Density-matrix conditions for a 12-site piece of the triangular lattice in the Hubbard model

The sites, with one orbital each, lie on a triangular grid:

           1
 2   3   4   5   6
   7       8   9  10  11
                    12

The 18 nearest-neighbour bonds are 2–3–4–5–6, 8–9–10–11–12, 1–4, 1–5, 2–7, 3–7, 4–8, 5–8, 5–9, 6–9, 6–10 and 10–12. The Hamiltonian is H = −t Σ hᵢⱼ + U Σ nᵢ↑nᵢ↓, where hᵢⱼ = Σσ (c†ᵢσ cⱼσ + h.c.) hops along a bond. Here t = 1 and U = 6, so energies are in units of t.

We bound E₀, the lowest energy of this finite lattice model with 11 electrons and any spin, by minimizing ⟨H⟩ under conditions that every two-electron density matrix obeys. The dual solutions are verified in interval arithmetic.

Bounds are rounded outwards (lower ones down, upper ones up). Gaps, gains and their percentages come from the printed numbers.

The one-electron levels are −3.497, −2.360, −1.949, −1, −0.149, 0.508, 1 (three times), 1.433, 1.931 and 2.084, so 11 free electrons leave an open shell, with one in the orbital at 0.508. The best determinant found gives E₀ ≤ −6.443 and a Lanczos vector of spin 1/2 over 731,808 determinants gives E₀ ≤ −8.148, a correlation energy of 1.705.

Averaged over spin rotations and the four permutations of the sites that preserve H, the one- and two-electron density matrices have 2967 distinct entries, which fix ⟨H⟩ and are tied by ⟨Σnᵢ⟩ = 11 and ⟨c†c(Σnᵢ − 11)⟩ = 0. Condition D asks for ⟨A†A⟩ ≥ 0 for every combination A of products cc, which gives blocks of 78 singlet and 66 triplet pairs. Alone, it lets all 55 electron pairs take the ground state of two electrons with the one-body terms divided by 10. That energy is at least −0.6139 for a singlet and −0.5858 for a triplet, so E₀ ≥ 55×(−0.6139) = −33.7645. This puts 9.54 electrons in one orbital.

Q does the same for c†c†, and G for c†c less a constant, with 144 charge and 144 spin operators. T1 and T2 ask for ⟨A†A + AA†⟩ ≥ 0 with A made of ccc or of c†cc, in which three-electron terms cancel. Here their terms lie on at most two sites or on one of the 28 connected triples. Symmetry splits the blocks further.

conditions | largest block | seconds | E₀ ≥ | gap/correlation energy
DQ | 57 | 7.9 | −13.220 | 297%
DG | 102 | 11 | −9.912 | 103%
DQG | 102 | 12 | −9.749 | 94%
DQG + T1 | 140 | 17 | −9.215 | 63%
DQG + T2 terms within a bond | 102 | 16 | −9.685 | 90%
DQG + T2 terms on any two sites | 286 | 19 | −9.277 | 66%
DQG + T1 + T2 | 430 | 51 | −8.869 | 42%

The optima found violate the missing conditions by these lowest eigenvalues, for A with a unit vector of coefficients over distinct products of spin orbitals.

optimum | Q (singlet, triplet) | G (charge, spin) | T1 (spin ½, 3/2) | T2 (spin ½, 3/2)
D | −4.2, −4.2 | −12, −43 | −3.9, −3.3 | −28, −27
DQ | imposed | −0.63, −0.74 | −0.12, −0.068 | −0.77, −0.80
DG | −0.11, −0.013 | imposed | −0.075, −0.044 | −0.11, −0.059
DQG | imposed | imposed | −0.071, −0.055 | −0.089, −0.061
DQG + T1 | imposed | imposed | imposed | −0.039, −0.040

A most violated T2 operator at the DQG optimum has 1%, 69% and 30% of its weight on one, two and three sites. Of the 0.880 that T1 and T2 gain together, T1 alone brings 61% and T2 within bonds 7%. Taking one block out of DQG lowers its unrounded bound by 0.523 for G's spin block, 0.438 for D's singlets, 0.154 for Q's singlets, 0.135 for G's charge block and 0.003 for D's triplets, and by under 0.001 for Q's triplets. Some of the uncertified optimal moments compare with the symmetry-averaged trial state's as follows.

moment | DQ | DQG | all five | trial state
⟨n₁⟩ | 0.941 | 0.950 | 0.948 | 0.952
⟨n₂⟩ | 0.921 | 0.916 | 0.939 | 0.971
⟨n₃⟩ | 0.922 | 0.922 | 0.941 | 1.010
⟨n₄⟩ | 0.922 | 0.924 | 0.922 | 0.978
⟨n₅⟩ | 0.885 | 0.884 | 0.870 | 0.839
⟨n₁↑n₁↓⟩ | 0.021 | 0.037 | 0.041 | 0.040
⟨n₂↑n₂↓⟩ | 0.012 | 0.029 | 0.041 | 0.045
⟨n₃↑n₃↓⟩ | 0.016 | 0.038 | 0.059 | 0.074
⟨n₄↑n₄↓⟩ | 0.022 | 0.053 | 0.070 | 0.087
⟨n₅↑n₅↓⟩ | 0.016 | 0.042 | 0.056 | 0.064
⟨h₁₄⟩ | 0.794 | 0.698 | 0.680 | 0.673
⟨h₁₅⟩ | 0.975 | 0.748 | 0.750 | 0.645
⟨h₂₃⟩ | 0.752 | 0.672 | 0.591 | 0.349
⟨h₂₇⟩ | 1.212 | 0.921 | 0.917 | 1.109
⟨h₃₄⟩ | 0.844 | 0.749 | 0.859 | 0.927
⟨S₁·S₄⟩ | −0.427 | −0.210 | −0.202 | −0.250
⟨S₁·S₅⟩ | −0.661 | −0.246 | −0.259 | −0.188
⟨S₂·S₃⟩ | −0.471 | −0.196 | −0.126 | −0.009
⟨S₂·S₇⟩ | −1.226 | −0.432 | −0.401 | −0.635
natural occupation 5 | 1.502 | 1.257 | 1.183 | 1.386
natural occupation 6 | 0.887 | 0.824 | 0.904 | 0.992
natural occupation 7 | 0.315 | 0.455 | 0.481 | 0.463

As U varies, the first three rungs give these lower bounds.

U | best determinant | trial spin | E₀ ≤ | DQ | DG | DQG | last gap/correlation energy
−4 | −28.498 | 1/2 | −30.354 | −221.066 | −31.978 | −31.655 | 70%
1 | −14.839 | 1/2 | −15.002 | −15.689 | −15.110 | −15.082 | 49%
2 | −12.306 | 1/2 | −12.963 | −14.739 | −13.357 | −13.277 | 48%
4 | −8.332 | 1/2 | −9.929 | −13.742 | −11.134 | −10.986 | 66%
8 | −5.344 | 1/2 | −7.090 | −12.888 | −9.196 | −9.018 | 110%
16 | −3.575 | 1/2 | −5.208 | −12.241 | −8.154 | −7.767 | 157%